Temple and Schur bounds for Ni₄Cr as a 5-site fragment of the triangular lattice

Sites 1, 2, 3, 4 are Ni²⁺ (s = 1); site 5 is Cr³⁺ (s = 3/2). H = Σ J Sᵢ·Sⱼ over 6 bonds (model values, cm⁻¹):
J = 12 on 2–3, 3–4
J = 10 on 3–5
J = 8 on 1–2, 1–3, 2–4
Bound E(S), the lowest energy of total spin S, and find the ground state's spin.

Bounds are rounded outwards (lower ones down, upper ones up), and the squared elements w and the terms of Schur's sum are rounded up. Errors and differences come from the printed numbers.

With S(…) summing spins, H is H₀ = 8 S(1,4)·S₂ + 10 S(1,2,4,5)·S₃ plus V = −2 S₁·S₃ + 2 S₂·S₃ + 2 S₃·S₄. If S(1,4), S(1,2,4) and S(1,2,4,5) have spins a, b and c, H₀ has Kambe's levels ε = −4 a(a+1) + 4 b(b+1) − 5 c(c+1) + 5 S(S+1) − 18. Piece by piece,
  2 S₃·S(2,4) ≥ −2×1×(2 + 1) = −6
  −2 S₁·S₃ ≥ −2×1×1 = −2
So V ≥ −6 − 2 = −8.

By Weyl, a sector's nth level is at least its nth ε − 8; ρ is this bound for n = 2. Its first Kambe state has ⟨H⟩ = η ≥ E, where each bond of V adds J × projection factors × the dot product of the groups it joins. V's squared elements w to other states follow from 6j symbols, and only nonzero ones are listed. Temple gives E ≥ η − Σw/(ρ − η) if η < ρ. The Schur complement gives E ≥ L if L < ρ and Σ w/(ε − 8 − L) ≤ η − L.

S = 3/2, 18 multiplets: (a, b, c) = (2, 1, 5/2) at ε = −59, (1, 1, 5/2) at −43, (2, 2, 5/2) at −43, (0, 1, 5/2) at −35, …
  η = −59 − 2×(3/10)×(−7/2) + 2×(−1/5)×(−7/2) + 2×(3/10)×(−7/2) = −57.6, and ρ = −51.
  To (1, 1, 5/2) at −43: w = (−2 − 2)²×49/240 < 3.267
  To (2, 2, 5/2) at −43: w = (−2 − 2×2 + 2)²×189/2000 = 1.512
  To (2, 1, 3/2) at −34: w = (−3×2 − 2×2 + 3×2)²×27/800 = 0.54
  To (1, 2, 5/2) at −27: w = (−2 − 2)²×7/2000 = 0.056
  To (1, 0, 3/2) at −26: w = (−2 − 2)²×1/4 = 4
  To (1, 1, 3/2) at −18: w = (−2 − 2)²×9/160 = 0.9
  To (2, 2, 3/2) at −18: w = (−2 − 2×2 + 2)²×27/4000 = 0.108
  To (1, 2, 3/2) at −2: w = (−2 − 2)²×1/4000 = 0.004
  Temple: E ≥ −57.6 − 10.387/6.6 ≥ −59.174.
  Schur: L = −58.47 works, as 3.267/7.47 + 1.512/7.47 + 0.54/16.47 + 0.056/23.47 + 4/24.47 + 0.9/32.47 + 0.108/32.47 + 0.004/48.47 ≤ 0.4374 + 0.2025 + 0.0328 + 0.0024 + 0.1635 + 0.0278 + 0.0034 + 0.0001 = 0.8699 ≤ 0.87.

S = 5/2, 16 multiplets: (a, b, c) = (2, 2, 7/2) at ε = −53, (1, 2, 7/2) at −37, (2, 1, 5/2) at −34, (2, 3, 7/2) at −29, …
  η = −53 − 2×(5/21)×(−9/2) + 2×(2/21)×(−9/2) + 2×(5/21)×(−9/2) = −377/7, between −53.8572 and −53.8571, and ρ = −45.
  To (1, 2, 7/2) at −37: w = (−2 − 2)²×27/196 < 2.205
  To (2, 1, 5/2) at −34: w = (−2 − 2×2 + 2)²×3/14 < 3.429
  To (2, 3, 7/2) at −29: w = (−2 − 2×2 + 2)²×3/98 < 0.4898
  To (1, 1, 5/2) at −18: w = (−2 − 2)²×5/14 < 5.715
  To (2, 2, 5/2) at −18: w = (−5×2 + 2×2 + 5×2)²×5/882 < 0.09071
  To (1, 2, 5/2) at −2: w = (−2 − 2)²×5/294 < 0.2722
  To (2, 3, 5/2) at 6: w = (−2 − 2×2 + 2)²×1/882 < 0.01815
  Temple: E ≥ −53.8572 − 12.21986/8.8571 ≥ −55.237.
  Schur: L = −54.597 works, as 2.205/9.597 + 3.429/12.597 + 0.4898/17.597 + 5.715/28.597 + 0.09071/28.597 + 0.2722/44.597 + 0.01815/52.597 ≤ 0.2298 + 0.2723 + 0.0279 + 0.1999 + 0.0032 + 0.0062 + 0.0004 = 0.7397 ≤ 0.7398.

S = 1/2, 12 multiplets: (a, b, c) = (2, 1, 3/2) at ε = −49, (1, 0, 3/2) at −41, (2, 1, 1/2) at −34, (1, 1, 3/2) at −33, …
  η = −49 − 2×(1/5)×(−5/2) + 2×(−2/15)×(−5/2) + 2×(1/5)×(−5/2) = −145/3, between −48.3334 and −48.3333, and ρ = −49.
  To (1, 0, 3/2) at −41: w = (−2 − 2)²×25/54 < 7.408
  To (2, 1, 1/2) at −34: w = (−3×2 − 2×2 + 3×2)²×5/144 < 0.5556
  To (1, 1, 3/2) at −33: w = (−2 − 2)²×5/108 < 0.7408
  To (2, 2, 3/2) at −33: w = (−2 − 2×2 + 2)²×1/5 = 3.2
  To (1, 1, 1/2) at −18: w = (−2 − 2)²×25/432 < 0.926
  To (2, 2, 1/2) at −18: w = (−2 − 2×2 + 2)²×1/80 = 0.2
  To (1, 2, 3/2) at −17: w = (−2 − 2)²×1/135 < 0.1186
  To (1, 2, 1/2) at −2: w = (−2 − 2)²×1/2160 < 0.007408
  Temple fails, as η ≥ ρ.
  Schur: L = −51.629 works, as 7.408/2.629 + 0.5556/9.629 + 0.7408/10.629 + 3.2/10.629 + 0.926/25.629 + 0.2/25.629 + 0.1186/26.629 + 0.007408/41.629 ≤ 2.8179 + 0.0578 + 0.0697 + 0.3011 + 0.0362 + 0.0079 + 0.0045 + 0.0002 = 3.2953 ≤ 3.2956.

Diagonalization certifies −58.19566 ≤ E(3/2) ≤ −58.19565. Errors from that upper end, relative to η − E ≈ −57.6 + 58.19565 = 0.59565, with Schur and Ritz keeping the lowest Kambe states exactly:
  Weyl: ≥ −67 (1478%)
  Temple: ≥ −59.174 (164%)
  1 state: ≥ −58.47 (46%), ≤ −57.6 (100%)
  3 states: ≥ −58.266 (12%), ≤ −57.987 (35%)
  5 states: ≥ −58.252 (9.5%), ≤ −58.021 (29%)
  9 states: ≥ −58.2003 (0.78%), ≤ −58.171 (4.1%)
  16 states: ≥ −58.19567 (<0.01%), ≤ −58.19563 (<0.01%)

For other spins Weyl gives E(7/2) ≥ −47 from (2, 3, 9/2), E(9/2) ≥ −2 from (2, 3, 9/2), E(11/2) ≥ 53 from (2, 3, 9/2). So S = 3/2 is lowest, by between −54.597 + 58.19565 = 3.59865 and −53.8571 + 58.19566 = 4.33856 cm⁻¹.